Bounds on the lowest ²B₁ and ⁴B₁ levels of Li₂³⁺ beside two charges −1/2 (regular tetrahedron, R = 0.8 bohr)

Three electrons move in the continuum around fixed point charges: Li(1), Li(2), X(1) and X(2) form a regular tetrahedron of edge R, where R = 0.8. In atomic units Ĥ = h₁ + h₂ + h₃ + 1/r₁₂ + 1/r₁₃ + 1/r₂₃, with h = −∇²/2 − 3/r_Li(1) − 3/r_Li(2) + (1/2)/r_X(1) + (1/2)/r_X(2). Energies omit the Coulomb energy among the centres, −4·(3/2)/0.8 + (1/4)/0.8 + 9/0.8 = 4.0625. The point group is C2v, with Li(1) at (0.40, 0, 0.08), Li(2) at (−0.40, 0, 0.08), X(1) at (0, −0.40, −0.48) and X(2) at (0, 0.40, −0.48). In each of the sectors ²B₁ (transforming like x) and ⁴B₁, the levels are E₀ ≤ E₁ ≤ …, with each multiplet counted once. Enclose E₀.

Bounds are rounded outwards (lower ones and ρ down, upper ones up). Percentage gaps come from the printed numbers.

The simplest bound drops the negative charges, which only repel the electrons, and unites the other centres. With the hydrogen-like g_A = −∇²/2 − 6/r_A, h ≥ (1/2)g_Li(1) + (1/2)g_Li(2), so dropping the electrons' own repulsion and filling each g's shells gives at least −40.5 for doublets (1s² 2s) and −27 for quartets (1s 2s 2p). The states of h below −0.63 are counted by the eigenvalues above 1 of its Birman–Schwinger kernel. Expanding that in 2024 Sturmians, with a bound on the rest, shows that eigenvalue number 31 is at most 0.961, so there are only 30: 13×a₁ + 7×b₁ + 7×b₂ + 3×a₂. Gaussian orbitals |i⟩ approximate those, and 2×b₁ + a₂ + 3×a₁ + b₂ more allow for correlation. Bounds on their residuals prove h ≥ Σ eᵢ|i⟩⟨i| − 0.63(1 − P), where P projects on all 37. These are the main ones used below, with their radius about the centre of |charge|, their mean inverse distance from each kind of centre (which shows where they sit) and their e:

orbital | √⟨r²⟩ | ⟨1/r_Li(1)⟩ | ⟨1/r_X(1)⟩ | e
1a₁ | 0.590 | 2.31 | 1.27 | −7.831
1b₁ | 0.776 | 2.14 | 1.09 | −5.094
1b₂ | 1.27 | 0.99 | 0.90 | −2.742
2a₁ | 1.35 | 0.97 | 0.84 | −2.715
3a₁ | 1.7 | 0.80 | 0.77 | −2.322
2b₁ | 2.2 | 0.69 | 0.52 | −1.752
4a₁ | 2.0 | 0.65 | 0.62 | −1.511
1a₂ | 2.1 | 0.60 | 0.55 | −1.457
3b₁ | 2.2 | 0.59 | 0.57 | −1.435
5a₁ | 2.5 | 0.51 | 0.52 | −1.314
4b₁ | 4.2 | 0.36 | 0.30 | −0.915

Without repulsion a configuration has its bare energy, the sum of its e. Bazley's projection restores part of the repulsion: by Cauchy–Schwarz, 1/r₁₂ is at least the operator that is (Q r₁₂ Q)⁻¹ on a set Q of orbital pairs and 0 elsewhere. One use of it is to split Ĥ into pairs, as half the sum of hᵢ + hⱼ + 2/rᵢⱼ. Each term is then above −10.893 (³B₁) as a triplet and −12.649 (¹A₁) as a singlet. That gives (3/4)(−10.893 − 12.649) ≥ −17.657 for doublets, which have on average 3/2 pairs of each kind, and (3/2)(−10.893) ≥ −16.340 for quartets, whose three pairs are all triplets. With the three projected repulsions kept together, a state with an electron outside P is only known to lie above the other two electrons' bound plus that electron's −0.63. That is a ceiling on the bounds, at −14.091 − 0.63 = −14.721 for doublets and −11.889 − 0.63 = −12.519 for quartets. With all pairs in Q, the sectors with the lowest bounds are:

sector | lowest configuration | bare | configurations | E₀ ≥
²B₁ | (1a₁)² 1b₁ | −7.831 − 7.831 − 5.094 = −20.756 | 4288 | −16.818
²A₁ | (1a₁)² 2a₁ | −7.831 − 7.831 − 2.715 = −18.377 | 4512 | −15.287
²B₂ | (1a₁)² 1b₂ | −7.831 − 7.831 − 2.742 = −18.404 | 4144 | −15.239
²A₂ | (1a₁)² 1a₂ | −7.831 − 7.831 − 1.457 = −17.119 | 3928 | ceiling
⁴B₁ | 1a₁ 1b₁ 2a₁ | −7.831 − 5.094 − 2.715 = −15.640 | 1982 | −13.128
⁴A₂ | 1a₁ 1b₁ 1b₂ | −7.831 − 5.094 − 2.742 = −15.667 | 1892 | −13.086
⁴A₁ | 1a₁ 1b₁ 2b₁ | −7.831 − 5.094 − 1.752 = −14.677 | 1968 | −12.663
⁴B₂ | 1a₁ 1b₁ 1a₂ | −7.831 − 5.094 − 1.457 = −14.382 | 1928 | ceiling

The next bare energies in ²B₁ are (1a₁)² 2b₁ at −17.414, (1a₁)² 3b₁ at −17.097 and (1a₁)² 4b₁ at −16.577. The next bare energies in ⁴B₁ are 1a₁ 1b₁ 3a₁ at −15.247, 1a₁ 1b₁ 4a₁ at −14.436 and 1a₁ 1b₁ 5a₁ at −14.239. With Q limited to pairs of the lowest orbitals (45 s in all), the ceiling and the first two levels' bounds are:

orbitals | ²B₁ ceiling | E₀ ≥ | E₁ ≥ | ⁴B₁ ceiling | E₀ ≥ | E₁ ≥
2 | −14.892 | −17.197 | −16.015 | −12.614 | −14.700 | −14.307
3 | −14.888 | −17.193 | −16.011 | −12.614 | −14.700 | −14.307
4 | −14.880 | −17.184 | −16.003 | −12.613 | −14.306 | −13.495
6 | −14.851 | −17.119 | −15.657 | −12.592 | −13.474 | −13.277
9 | −14.851 | −17.110 | −15.137 | −12.588 | −13.273 | −13.248
13 | −14.847 | −17.105 | −15.133 | −12.588 | −13.244 | −13.089
30 | −14.835 | −17.079 | −14.975 | −12.580 | −13.228 | −13.042
33 | −14.795 | −16.949 | −14.921 | −12.532 | −13.163 | −12.989
37 | −14.721 | −16.818 | −14.841 | −12.519 | −13.128 | −12.948

For a normalized ψ of K symmetrized correlated Gaussians, λ = ⟨Ĥ⟩ is an upper bound and r = (Ĥ − λ)ψ is the residual. If λ < ρ ≤ E₁, then (Ĥ − E₀)(Ĥ − ρ) ≥ 0, which gives Temple's E₀ ≥ λ − ‖r‖²/(ρ − λ). Even with half its kinetic energy, h is certified to stay above −12.6. So with T the electrons' kinetic energy and any s > 0, Ĥ + c ≥ (T + s)/2 for c = 37.8 + s/2. Dividing the product by Ĥ + c discounts the residual's short wavelengths, and gives the weighted bound E₀ ≥ λ − μ(ρ + c)/(ρ − λ) for a certified μ ≥ 2⟨r|(T + s)⁻¹|r⟩. Both norms are rounded up far enough to cover the rounding of λ.

²B₁ has ρ = −14.841, s = 10 and c = 42.8:

K | λ | ‖r‖² | μ | Temple's bound | weighted bound | seconds
2 | −16.005 | 64.7 | 0.773 | −71.6 | −34.573 | 0.4
4 | −16.295 | 48.6 | 0.443 | −49.8 | −24.814 | 0.8
8 | −16.504 | 40.0 | 0.209 | −40.6 | −20.018 | 1.8
16 | −16.581 | 25.9 | 0.0689 | −31.5 | −17.689 | 4.8
32 | −16.606 | 14.9 | 0.0223 | −25.05 | −16.960 | 13
64 | −16.6147 | 8.05 | 0.00573 | −21.16 | −16.7051 | 41
128 | −16.6166 | 3.95 | 0.00128 | −18.85 | −16.6368 | 160

In the last row ρ − λ = 1.7756, so the weighted bound subtracts 0.00128·27.959/1.7756 ≤ 0.0202.

⁴B₁ has ρ = −12.948, s = 10 and c = 42.8:

K | λ | ‖r‖² | μ | Temple's bound | weighted bound | seconds
2 | −12.701 | 52.1 | 0.506 | no bound | no bound | 0.2
4 | −12.882 | 34.6 | 0.200 | no bound | no bound | 0.5
8 | −12.981 | 19.9 | 0.0942 | −616.1 | −98.195 | 1.1
16 | −13.046 | 18.5 | 0.0495 | −201.9 | −28.125 | 3.5
32 | −13.071 | 11.9 | 0.0216 | −109.9 | −18.314 | 11
64 | −13.081 | 7.04 | 0.00699 | −66.1 | −14.650 | 38
128 | −13.084 | 3.73 | 0.00170 | −40.6 | −13.458 | 150

In the last row ρ − λ = 0.136, so the weighted bound subtracts 0.00170·29.852/0.136 ≤ 0.374.

Here are the lower bounds together. In brackets is each one's gap to the best upper bound, relative to the ionization energy (the ion's ground energy, from a separate trial function, less this level's upper bound: −13.991 + 16.616 = 2.625 for ²B₁) and the mean electron repulsion (2.278 for ⁴B₁).

method | ²B₁ | ⁴B₁
united positive centres | −40.5 (910%) | −27 (611%)
bare | −20.756 (158%) | −15.640 (112%)
pairs | −17.657 (40%) | −16.340 (143%)
Bazley, 37 orbitals | −16.818 (7.7%) | −13.128 (1.9%)
Temple | −18.85 (85%) | −40.6 (1208%)
weighted | −16.6368 (0.77%) | −13.458 (16%)
E₀ ∈ | [−16.6368, −16.6166] | [−13.128, −13.084]

⁴B₁ − ²B₁ is in [3.4886, 3.5528], and the first row whose bound on ⁴B₁ proves that order is "bare". The lowest doublet is ²B₁, as the same methods give ²A₁ ≥ −15.287, ²B₂ ≥ −15.239 and at least −14.721 in every other sector. With only ⁴A₂ ≥ −13.086 from Bazley's projection, this does not prove ⁴B₁ to be the lowest quartet. The last trial functions have these means, which are not bounds (Σ runs over the electrons or their pairs, and equivalent centres are averaged):

state | kinetic energy | r₁₂ | Σ1/rᵢⱼ | Σ1/r_Li(1) | Σ1/r_X(1)
²B₁ | 13.447 | 1.01 | 3.853 | 6.236 | 3.502
⁴B₁ | 11.865 | 1.65 | 2.278 | 5.020 | 2.890